Proving the ground-state spin of an acyclic C₇H₉ cation as a hopping varies

The neutral parent is C₇H₉, with the SMILES [CH2]C(=C)C=C([CH2])[CH2]. Its seven carbons, numbered in that order, have one π orbital each, and the six bonds are 1–2–3, 4–5–6, 2–4 and 5–7. The Hamiltonian is H = −t Σ hᵢⱼ + U Σ nᵢ↑nᵢ↓, where hᵢⱼ = Σσ (c†ᵢσ cⱼσ + h.c.) hops along a bond. Here t = 1 and U = 4, so energies are in units of t.

Let H(λ) be this Hamiltonian with the hopping on 1–2, 2–3 and 5–6 multiplied by λ. E(S) is the finite model's lowest energy with six electrons and total spin S. Which spin is lowest at each point of 1 ≤ λ ≤ 2.4?

Lower bounds are rounded down, intervals where the spin is proved are rounded inwards, and those that contain a crossing outwards. Percentages come from the printed intervals.

Values on a grid prove nothing in between, but each E is a minimum of functions linear in λ, and so is concave. It therefore lies above the chord through any two lower bounds, between their points, and below the straight line ⟨H(λ)⟩ of any one trial state, whose slope is that state's hopping energy on the scaled bonds per unit λ. The lower bounds below come from verified Cholesky factorizations (the numbers of multiplets are 490 for S = 0 and 588 for S = 1; 1.5 s in all), and the lines from the lowest state at each point, rounded upwards.

λ | E(0) ≥ | line above E(0) | E(1) ≥ | line above E(1) | other spins ≥
1 | −4.2299 | −1.4852 − 2.7446λ | −4.1871 | −1.429 − 2.7579λ | −3.6410
1.2 | −4.8132 | −1.1192 − 3.0781λ | −4.7832 | −0.9709 − 3.1768λ | −4.0867
1.4 | −5.4569 | −0.7683 − 3.3489λ | −5.4471 | −0.6281 − 3.442λ | −4.5953
1.5 | −5.7976 | −0.6051 − 3.4616λ | −5.7964 | −0.4866 − 3.5398λ | −4.8698
1.52 | −5.8670 | −0.5735 − 3.4825λ | −5.8673 | −0.4598 − 3.5575λ | −4.9261
1.6 | −6.1488 | −0.451 − 3.561λ | −6.1546 | −0.3565 − 3.6237λ | −5.1559
1.7 | −6.5094 | −0.3058 − 3.6491λ | −6.5331 | 0.2449 − 3.987λ | −5.4524
2 | −7.6836 | 0.8971 − 4.2902λ | −7.7629 | 0.6299 − 4.1963λ | −6.3914
2.4 | −9.4283 | 1.1871 − 4.423λ | −9.4790 | 1.008 − 4.3695λ | −7.7240

The lines above E(1) from λ = 2 and 2.4 meet at λ ≈ 2.18303, at a height of −8.5307. The nearest rival chord, under E(0), is at −8.4819 there and clears both ends too, so S = 1 on that whole interval. Between λ = 1.4 and 1.5, the chord under E(1) minus the line −0.7683 − 3.3489λ above E(0) goes from 0.00966 to −0.00475, which gives S = 0 from 1.4 up to 1.467. Between λ = 1.6 and 1.52, the chord under E(0) minus the line −0.3565 − 3.6237λ above E(1) goes from 0.00562 to −0.002476, which gives S = 1 from 1.6 down to 1.545. The points were chosen one at a time, each near the middle of a long stretch that was still open. Using every interval's chords and the lines from its two ends, they decide this much:

point added | proved | share of the range left open
1 and 2.4 | S = 0 on (1, 1.04); S = 1 on (2.33, 2.4) | 92%
2 | S = 0 on (1, 1.05); S = 1 on (1.9, 2.4) | 61%
1.5 | S = 0 on (1, 1.09) and (1.496, 1.502); S = 1 on (1.814, 2.4) | 51%
1.2 | S = 0 on (1, 1.299) and (1.487, 1.502); S = 1 on (1.814, 2.4) | 36%
1.6 | S = 0 on (1, 1.299) and (1.487, 1.509); S = 1 on (1.547, 1.626) and (1.78, 2.4) | 27%
1.4 | S = 0 on (1, 1.509); S = 1 on (1.547, 1.626) and (1.78, 2.4) | 14%
1.7 | S = 0 on (1, 1.509); S = 1 on (1.547, 2.4) | 2.7%
1.52 | S = 0 on (1, 1.5136); S = 1 on (1.5178, 2.4) | 0.30%

The singlet and the triplet cross somewhere in 1.5136 ≤ λ ≤ 1.5178. At λ = 1.52 their lines' slopes are −3.4825 and −3.5575, so raising λ favours the triplet.